Classical Heisenberg spins on the body-centred tetragonal lattice, with J₁, J₂, J₃, J₄ and J₅

The infinite body-centred tetragonal lattice consists of the integer points (x, y, z) with all three coordinates even or all odd, with metric R² = x² + y² + 3z². Each site has a classical unit vector S in three dimensions, and H = Σ J Sᵢ·Sⱼ, counting each pair once, with couplings labelled by symmetry class.

class | R² | example | pairs per site
1 | 4 | (0,0,0) to (2,0,0) | 2
2 | 5 | (0,0,0) to (1,1,1) | 4
3 | 8 | (0,0,0) to (2,2,0) | 2
4 | 12 | (0,0,0) to (0,0,2) | 1
5 | 13 | (0,0,0) to (3,1,1) | 8

Bound the ground-state energy per site, E₀, for (J₁, J₂, J₃, J₄, J₅) = (10, 8, 4, 9, −5), (20, 6, 15, 5, 6), (8, 5, 5, 2, −4) and (−10, −8, 5, 7, 5).

Decimal bounds are rounded outwards (lower ones down, upper ones up). The field that saturates the spins is rounded up, and gaps come from the printed bounds.

The Luttinger–Tisza method relaxes |S| = 1 on every site to ⟨|S|²⟩ = 1 on average. The energy is then a quadratic form in Fourier modes, so E₀ ≥ min λ(k), where λ is Λ = ½ Σ J e^(ik·r), summed over the separations r. Here k·r = ux + vy + wz.
Λ = J₁(cos 2u + cos 2v) + 4J₂ cos u cos v cos w + 2J₃ cos 2u cos 2v + J₄ cos 2w + 4J₅(cos 3u cos v cos w + cos u cos 3v cos w)

Symmetric points of the zone give:
k₁ = (0°, 0°, 0°): 2J₁ + 4J₂ + 2J₃ + J₄ + 8J₅
k₂ = (90°, 90°, 0°): 2J₃ + J₄ − 2J₁
k₃ = (90°, 0°, 90°): −2J₃ − J₄
k₄ = (0°, 0°, 180°): 2J₁ − 4J₂ + 2J₃ + J₄ − 8J₅
k₅ = (90°, 90°, 90°): 2J₃ − 2J₁ − J₄

For (10, 8, 4, 9, −5), in terms of each class's mean C = ⟨Sᵢ·Sⱼ⟩, the energy per site is E = 20C₁ + 32C₂ + 8C₃ + 9C₄ − 40C₅ ≥ −109. A squared sum of the spins a, b, c, … of a cluster is never negative, and averaging it over the cluster's symmetry images constrains these means. Brackets give the classes of its pairs. Elaborate squares can do better than simple ones, but are listed only where they match the best bound from λ.
On the tetrahedron a (3,1,−1), b (0,0,0), c (0,2,0), d (3,1,1) [bc in class 1; ad in 4; ab, ac, bd, cd in 5], ⟨|b + c − a − d|²⟩ = 4 + 2C₁ + 2C₄ − 8C₅, so L₁ = 2 + C₁ + C₄ − 4C₅ ≥ 0.
On the tetrahedron a (0,0,0), b (0,2,0), c (1,1,1), d (3,1,1) [ab, cd in 1; ac, bc in 2; ad, bd in 5], ⟨|a + b + c − d|²⟩ = 4 + 4C₂ − 4C₅, so L₂ = 1 + C₂ − C₅ ≥ 0.
On the octahedron a (1,1,−1), b (0,0,0), c (2,0,0), d (0,2,0), e (2,2,0), f (1,1,1) [bc, bd, ce, de in 1; ab, ac, ad, ae, bf, cf, df, ef in 2; be, cd in 3; af in 4], ⟨|a + b + c + d + e + f|²⟩ = 6 + 8C₁ + 16C₂ + 4C₃ + 2C₄, so L₃ = 3 + 4C₁ + 8C₂ + 2C₃ + C₄ ≥ 0.
On (0,0,0), (3,1,1), (1,3,1) [bc in 3; ab, ac in 5], L₄ = ⟨|b + c − a|²⟩ = 3 + 2C₃ − 4C₅ ≥ 0.
On (0,0,0), (0,2,0), (3,1,1) [ab in 1; ac, bc in 5], L₅ = ⟨|a + b − c|²⟩ = 3 + 2C₁ − 4C₅ ≥ 0. So E + 35 = 6L₁ + 8L₂ + 3L₃ + L₄ + L₅ ≥ 0.
In floating point, λ = 29, −3, −17, 45, −21 at the symmetric points. The least found is −30.0339, at k = (52.5°, 52.5°, 162.7°). A grid of N steps along each reciprocal period misses at most B(2π/N)²/8, where B sums bounds on Λ's second derivatives in those phases. With B = 314, the grids N = 8, 64, 8192 (refined only where needed, in interval arithmetic) have the least λ = −27, −29.9860, −30.03386, and so prove E₀ ≥ −51.3, −30.37, −30.0339, in 0.4 s.
Coplanar spins at azimuth k·r on the site at r, with k = (52.5°, 52.5°, 162.7°), all at polar angle 90° (as whenever none is given), have C = (−0.258819, −0.353825, 0.066987, 0.823136, 0.536979) and E ≤ −30.0338. So −30.0339 ≤ E₀ ≤ −30.0338. Relative to the size of the upper bound, the gaps were 263% (bonds), 17% (squares) and 0.00033% (Luttinger–Tisza, all from the grid and rounding). The lower bound used only ⟨|S|²⟩ = 1, so it holds for every mode. The uniform mode has eigenvalue 29, so at magnetization M, E ≥ −30.0339 + 59.0339M², and a field h ≥ 118.07, which adds −hM, saturates the spins.

For (20, 6, 15, 5, 6), E = 40C₁ + 24C₂ + 30C₃ + 5C₄ + 48C₅ ≥ −147.
On the square a (0,0,0), b (2,0,0), c (0,2,0), d (2,2,0) [ab, ac, bd, cd in 1; ad, bc in 3], ⟨|a + b + c + d|²⟩ = 4 + 8C₁ + 4C₃, so L₆ = 1 + 2C₁ + C₃ ≥ 0.
On a (0,0,0), b (2,0,0), c (0,2,0), d (2,2,0), e (1,−1,1), f (−1,1,1) [ab, ac, bd, cd in 1; ae, af, be, cf in 2; ad, bc, ef in 3; bf, ce, de, df in 5], ⟨|a + b + c + d + e + f|²⟩ = 6 + 8C₁ + 8C₂ + 6C₃ + 8C₅, so L₇ = 3 + 4C₁ + 4C₂ + 3C₃ + 4C₅ ≥ 0.
On a (0,0,0), b (2,0,0), c (0,2,0), d (2,2,0), e (1,1,1) [ab, ac, bd, cd in 1; ae, be, ce, de in 2; ad, bc in 3], L₈ = ⟨|a + b + c + d − e|²⟩ = 5 + 8C₁ − 8C₂ + 4C₃ ≥ 0.
On the tetrahedron a (0,0,0), b (3,1,1), c (1,3,1), d (0,0,2) [bc in 3; ad in 4; ab, ac, bd, cd in 5], ⟨|a + b + c + d|²⟩ = 4 + 2C₃ + 2C₄ + 8C₅, so L₉ = 2 + C₃ + C₄ + 4C₅ ≥ 0.
On the sites of L₁, ⟨|a + b + c + d|²⟩ = 4 + 2C₁ + 2C₄ + 8C₅, so L₁₀ = 2 + C₁ + C₄ + 4C₅ ≥ 0. So E + 221/6 = (10/3)L₆ + 7L₇ + (1/2)L₈ + (11/3)L₉ + (4/3)L₁₀ ≥ 0.
Here λ = 147, −5, −35, 3, −15 at the symmetric points. The least found is −35, at k₃. With B = 370, the grids N = 8, 64, 8192 each have the least λ = −35, and so prove E₀ ≥ −63.6, −35.45, −35.0001, in 0.2 s.
Collinear spins with k = (90°, 0°, 90°) have C = (0, 0, −1, −1, 0) and E = −35. So −35.0001 ≤ E₀ ≤ −35. The gaps were 320% (bonds), 5.2% (squares) and 0.00029% (Luttinger–Tisza, all from the grid and rounding).

For (8, 5, 5, 2, −4), E = 16C₁ + 20C₂ + 10C₃ + 2C₄ − 32C₅ ≥ −80. Better, E + 31 = 4L₂ + 2L₃ + 3L₄ + 4L₅ ≥ 0.
Here λ = 16, −4, −12, 40, −8 at the symmetric points. A numerical search suggests the line k = (q, q, 180°). Along it, with t = cos 2q, λ = 42t² + 22t − 24, which is least at t = −11/42, where it is −1129/42. The least found is −26.8810, at k = (52.6°, 52.6°, 180°). With B = 216, the grids N = 8, 64, 8192 have the least λ = −24, −26.8471, −26.8809, and so prove E₀ ≥ −40.7, −27.11, −26.8810, in 0.1 s.
Coplanar spins with k = (52.6°, 52.6°, 180°) have C = (−0.262189, −0.368905, 0.068743, 1, 0.562351) and E ≤ −26.8809. So −26.8810 ≤ E₀ ≤ −26.8809. The gaps were 198% (bonds), 15% (squares) and 0.00037% (Luttinger–Tisza, all from the grid and rounding).

For (−10, −8, 5, 7, 5), E = −20C₁ − 32C₂ + 10C₃ + 7C₄ + 40C₅ ≥ −109.
On a (0,0,0), b (1,1,1), c (3,1,1), d (1,3,1), e (0,0,2) [bc, bd in 1; ab, be in 2; cd in 3; ae in 4; ac, ad, ce, de in 5], ⟨|a − 2b + c + d + e|²⟩ = 8 − 8C₁ − 8C₂ + 2C₃ + 2C₄ + 8C₅, so L₁₁ = 4 − 4C₁ − 4C₂ + C₃ + C₄ + 4C₅ ≥ 0.
On the sites of L₃, ⟨|b + c + d + e − a − f|²⟩ = 6 + 8C₁ − 16C₂ + 4C₃ + 2C₄, so L₁₂ = 3 + 4C₁ − 8C₂ + 2C₃ + C₄ ≥ 0.
On the tetrahedron a (0,−2,0), b (−2,0,0), c (0,0,0), d (1,1,1) [ac, bc in 1; cd in 2; ab in 3; ad, bd in 5], ⟨|a + b − c + d|²⟩ = 4 − 4C₁ − 2C₂ + 2C₃ + 4C₅, so L₁₃ = 2 − 2C₁ − C₂ + C₃ + 2C₅ ≥ 0.
On the sites of L₁₁, L₁₄ = ⟨|a − b + c + d + e|²⟩ = 5 − 4C₁ − 4C₂ + 2C₃ + 2C₄ + 8C₅ ≥ 0.
On the sites of L₂, ⟨|a + b − c + d|²⟩ = 4 − 4C₂ + 4C₅, so L₁₅ = 1 − C₂ + C₅ ≥ 0. So E + 655/19 = (36/19)L₁₁ + (9/19)L₁₂ + (48/19)L₁₃ + (44/19)L₁₄ + (168/19)L₁₅ ≥ 0.
Here λ = 5, 37, −17, −11, 23 at the symmetric points. A numerical search suggests the line k = (q, q, 0). Along it, with t = cos 2q, λ = 50t² − 16t − 29, which is least at t = 4/25, where it is −757/25. The least found is −30.2800, at k = (40.4°, 40.4°, 0°). With B = 306, the grids N = 8, 64, 8192 have the least λ = −29, −30.2557, −30.2800, and so prove E₀ ≥ −52.6, −30.63, −30.2801, in 0.4 s.
Coplanar spins with k = (40.4°, 40.4°, 0°) have C = (0.159881, 0.579941, 0.025562, 1, −0.394497) and E ≤ −30.2799. So −30.2801 ≤ E₀ ≤ −30.2799. The gaps were 260% (bonds), 14% (squares) and 0.00066% (Luttinger–Tisza, all from the grid and rounding).